Exactly solvable pieces for the mixed-spin (1, 1/2) Heisenberg model on the square-hexagon-dodecagon lattice with centred dodecagons, J = (1/2, 1/2, 1, 1)

Spins 1 (A sites) and 1/2 (B sites) sit on the infinite square-hexagon-dodecagon lattice with centred dodecagons. Its 2D cell has 13 sites (A, B1 to B12), and B9(1,−1) is B9 shifted by (1,−1) cells. Each cell's 30 bonds form four symmetry classes:
class 1, J₁ = 1/2: B1–B3, B2–B9(1,−1), B4–B5, B6–B8(1,−1), B7–B12(0,−1), B10–B11(0,−1) (making dimers)
class 2, J₂ = 1/2: B1–B5, B2–B6, B3–B4, B7–B10, B8–B9, B11–B12 (making dimers)
class 3, J₃ = 1: B1–B2, B3–B7(1,0), B4–B8(1,0), B5–B11, B6–B10, B9–B12 (making dimers)
class 4, J₄ = 1: A–B1, A–B2, A–B3(−1,0), A–B4(−1,0), A–B5, A–B6, A–B7, A–B8, A–B9, A–B10, A–B11, A–B12 (spokes, making twelve-arm stars)
H = Σ J Sᵢ·Sⱼ counts each bond once, with ħ = 1. Bound the ground-state energy per site, e.

Decimal bounds are rounded outwards (lower ones down, upper ones up). Gaps and percentages come from the printed numbers.

Let cₖ be the mean of ⟨S·S⟩ over class k. The classes have 6/13, 6/13, 6/13 and 12/13 bonds per site, so e = (3/13)c₁ + (3/13)c₂ + (6/13)c₃ + (12/13)c₄. An operator inequality on a small piece, averaged over its symmetry copies, constrains c₁, c₂, c₃ and c₄ in any state. Minimizing e under such constraints gives a lower bound. A piece's sites are numbered as listed, and a sum of spins shares its letter with its quantum number.

Single bonds allow −3/4 ≤ c₁, c₂, c₃ ≤ 1/4 for spins 1/2 and 1/2 and −1 ≤ c₄ ≤ 1/2 for spins 1/2 and 1, so e ≥ −21/13, with the optimum c = (−3/4, −3/4, −3/4, −1).

Stars.
(a) On the three-arm star {B1, B2, B3, A}, K = S₂+S₃+S₄ and T = S₁+K give S₁·K = (1/2)T(T+1) − (1/2)K(K+1) − 3/8, with minimum −3/2 at (K, T) = (2, 3/2) (next −1 at (1, 1/2), then 0 at (0, 1/2)). Its bonds 1–3 (class 1), 1–2 (class 3) and 1–4 (class 4) give c₁ + c₃ + c₄ ≥ −3/2, which the last optimum's −5/2 violates.
(b) The three-arm star {B1, B2, B5, A} has the levels of (a). Its bonds 1–3 (class 2), 1–2 (class 3) and 1–4 (class 4) give c₂ + c₃ + c₄ ≥ −3/2, which the last optimum's −5/2 violates.
(c) On the twelve-arm star {A, B1, B2, B5, B6, B7, B8, B9, B10, B11, B12, B3(−1,0), B4(−1,0)}, K = S₂+…+S₁₃ and T = S₁+K give S₁·K = (1/2)T(T+1) − (1/2)K(K+1) − 1, with minimum −7 at (K, T) = (6, 5) (next −6 at (5, 4), then −5 at (4, 3)). Its twelve bonds of class 4 give 12c₄ ≥ −7, which the last optimum's −12 violates.
By (a), (b) and (c), e = (3/13)(c₁ + c₃ + c₄) + (3/13)(c₂ + c₃ + c₄) + (1/26)(12c₄) ≥ −9/26 − 9/26 − 7/26 = −25/26, now at c = (−1/4, −1/4, −2/3, −7/12).

Simplices.
(d) On the triangle {B1, B2, A}, T = S₁+S₂+S₃ gives S₁·S₂ + S₁·S₃ + S₂·S₃ = (1/2)T(T+1) − 7/4, with minimum −7/4 at T = 0 (next −3/4 at 1, then 5/4 at 2). Its bonds 1–2 (class 3) and 1–3, 2–3 (class 4) give c₃ + 2c₄ ≥ −7/4, which the last optimum's −11/6 violates.
The new optimum also rests on a piece of an earlier kind.
(e) On the four-arm star {B1, B2, B3, B5, A}, K = S₂+S₃+S₄+S₅ and T = S₁+K give S₁·K = (1/2)T(T+1) − (1/2)K(K+1) − 3/8, with minimum −7/4 at (K, T) = (5/2, 2) (next −5/4 at (3/2, 1), then −3/4 at (1/2, 0)). Its bonds 1–3 (class 1), 1–4 (class 2), 1–2 (class 3) and 1–5 (class 4) give c₁ + c₂ + c₃ + c₄ ≥ −7/4, which the last optimum's −7/4 just meets.
By (e), (c) and (d), e = (3/13)(c₁ + c₂ + c₃ + c₄) + (1/52)(12c₄) + (3/13)(c₃ + 2c₄) ≥ −21/52 − 7/52 − 21/52 = −49/52, now at c = (−1/4, −1/3, −7/12, −7/12).

Complete multipartite pieces.
(f) On the braced square {B1, A, B2, B5}, K = S₃+S₄ and T = S₁+S₂+K give S₁·S₂ + S₁·K + S₂·K = (1/2)T(T+1) − (1/2)K(K+1) − 11/8, with minimum −2 at (K, T) = (1, 1/2) (next −1 at (0, 1/2), then −1/2 at (1, 3/2)). Its bonds 1–4 (class 2), 1–3 (class 3) and 1–2, 2–3, 2–4 (class 4) give c₂ + c₃ + 3c₄ ≥ −2, which the last optimum's −8/3 violates.
By (a) and (f), e = (3/13)(c₁ + c₃ + c₄) + (3/13)(c₂ + c₃ + 3c₄) ≥ −9/26 − 6/13 = −21/26, now at c = (−3/4, −1/4, −1/4, −1/2).

Pieces with weighted inner bonds.
(g) On the bow tie {A, B1, B2, B5, B11}, K = S₂+S₃, L = S₄+S₅, M = K+L and T = S₁+M give S₁·M + S₄·S₅ + S₂·S₃ = (1/2)T(T+1) − (1/2)M(M+1) + (1/2)L(L+1) + (1/2)K(K+1) − 5/2, with minimum −5/2 at (K, L, M, T) = (0, 1, 1, 0) and (1, 1, 2, 1) (next −3/2), up to swapping like groups of sites. Its bonds 2–3, 4–5 (class 3) and 1–2, 1–3, 1–4, 1–5 (class 4) give 2c₃ + 4c₄ ≥ −5/2, which the last optimum's −5/2 just meets.
(h) On the 5-site piece {B1, B3, A, B2, B5}, K = S₄+S₅, L = S₃+K, M = S₂+L and T = S₁+M give 2S₁·M + S₃·K = T(T+1) − M(M+1) + (1/2)L(L+1) − (1/2)K(K+1) − 7/4, with minimum −7/2 at (K, L, M, T) = (1, 0, 1/2, 0) and (1, 1, 3/2, 1) (next −5/2). Its bonds 1–2 (class 1), 1–5 (class 2), 1–4 (class 3) and 1–3, 3–4, 3–5 (class 4), counted with their weights, give 2c₁ + 2c₂ + 2c₃ + 4c₄ ≥ −7/2, which the last optimum's −9/2 violates.
By (g) and (h), e = (3/26)(2c₃ + 4c₄) + (3/26)(2c₁ + 2c₂ + 2c₃ + 4c₄) ≥ −15/52 − 21/52 = −9/13, now at c = (−5/12, −1/12, −1/4, −1/2).

Trial states give upper bounds.
Point the spins in a plane, with A at 0°, B1 at 120°, B2 at 215°, B3 at 275°, B4 at 15°, B5 at 220°, B6 at 215°, B7 at 220°, B8 at 145°, B9 at 145°, B10 at 125°, B11 at 140°, B12 at 235°, and turn them by 135° and 220° per cell along the two axes. Then c₁ = (1/4)cos 155°, c₂ = (1/12)cos 0° + (1/12)cos 95° + (1/12)cos 100°, c₃ = (1/12)cos 80° + (1/12)cos 90° + (1/12)cos 95° and c₄ = (1/12)cos 120° + (1/12)cos 125° + (1/6)cos 140° + (1/6)cos 145°, so e ≤ −0.3612.
Put B2, B3, B5, B6, B7, B8, B9, B10, B11 and B12 down and A, B1 and B4 up, reversing with each step along the second axis. Then 6 of 6, 2 of 6, 2 of 6 and 10 of 12 bonds are antiparallel, so c = (−1/4, 1/12, 1/12, −1/3) and e ≤ −4/13 < −0.3076.
On each antiparallel bond, with i up and j down, now apply exp(−2iθ SˣᵢSʸⱼ), and write s = sin θ, u = cos θ. These gates commute, and a partner of spin S shortens a site's mean spin by u^(2S). Summing 2S over a site's partners gives m = 10 (A), 3 (B1, B4, B6, B7, B9, B10, B11, B12) and 4 (B2, B3, B5, B8). With g = uᵐ⁻¹, a gated bond's ⟨S·S⟩ is multiplied by gᵢgⱼ + s(gᵢ + gⱼ), and any other's by u^(2S) for each partner that its ends don't share:
  c₁ = −(1/12)u⁴ − (1/6)u⁵ − (1/3)su² − (1/6)su³
  c₂ = (1/12)u² + (1/12)u³ − (1/12)u⁵ − (1/12)su² − (1/12)su³
  c₃ = (1/12)u² + (1/12)u³ − (1/12)u⁵ − (1/12)su² − (1/12)su³
  c₄ = (1/12)u⁹ − (1/4)u¹¹ − (1/6)u¹² − (1/4)su² − (1/6)su³ − (5/12)su⁹
At s = 0.22, c ≈ (−0.32651, 0.04858, 0.04858, −0.40710) and e ≤ −0.4175.
Or isolate the triangle {B1, B2, A} and the bonds {B3, B7(1,0)}, {B4, B8(1,0)}, {B5, B11}, {B6, B10} and {B9, B12}, repeated in every cell. Rotation-averaged ground states make all other bonds vanish. On {B1, B2, A}, the levels are those of (d). So e ≤ (−7/4 − 5 × 3/4)/13 = −11/26 < −0.4230.

Each row keeps the pieces above it, except in the last column. Gaps run from the exact fractions above to the −11/26 of the product of pieces, relative to its magnitude.
pieces added | inequalities kept for these pieces (the strongest for each left side) | e ≥ | gap | e ≥ from these and single bonds
single bonds | 8 | −1.6154 | 282% | −1.6154
stars | 12 | −0.9616 | 127% | −0.9616
simplices | 2 | −0.9424 | 123% | −1.1539
complete multipartite pieces | 3 | −0.8077 | 91% | −0.9231
pieces with weighted inner bonds | 35 | −0.6924 | 64% | −0.6924
The last column also rests on:
  for simplices, e = (3/13)c₁ + (3/13)c₂ + (6/13)(c₃ + 2c₄) ≥ −9/52 − 9/52 − 21/26 = −15/13
  for complete multipartite pieces, e = (3/13)c₁ + (1/13)(−c₂) + (2/13)c₃ + (4/13)(c₂ + c₃ + 3c₄) ≥ −9/52 − 1/52 − 3/26 − 8/13 = −12/13
Of the inequalities kept in all rows together, 44 aren't printed above, as no bound in the table needs them.

So −0.6924 ≤ e ≤ −0.4230. With e ≤ −11/26, the inequalities above force −0.584 ≤ c₄ ≤ 0.223.

Varying J₄ alone also uses:
  c₁ + c₂ + c₃ ≥ −5/4, from equal weights on the three-arm star {B1, B2, B3, B5}
  2c₃ + 2c₄ ≥ −3/2, from weights 2 (2–3) and 1 (1–2, 1–3) on the triangle {A, B1, B2}
  4c₁ + 4c₂ + 4c₃ + 6c₄ ≥ −6, from weights 4 (1–2, 1–3, 1–4, 1–5) and 1 (3–4, 3–5) on the 5-site piece {B1, B3, A, B2, B5}
The bound is then a broken line:
J₄ | optimal c | e ≥
0 to 1/4 | (−1/4, −1/4, −3/4, 0) | −6/13
1/4 to 5/8 | (−1/4, −5/12, −7/12, −1/6) | −11/26 − (2/13)J₄
5/8 to 1 | (−1/4, −1/4, −1/4, −1/2) | −3/13 − (6/13)J₄
1 to 2 | (−17/36, −1/36, −1/12, −7/12) | −2/13 − (7/13)J₄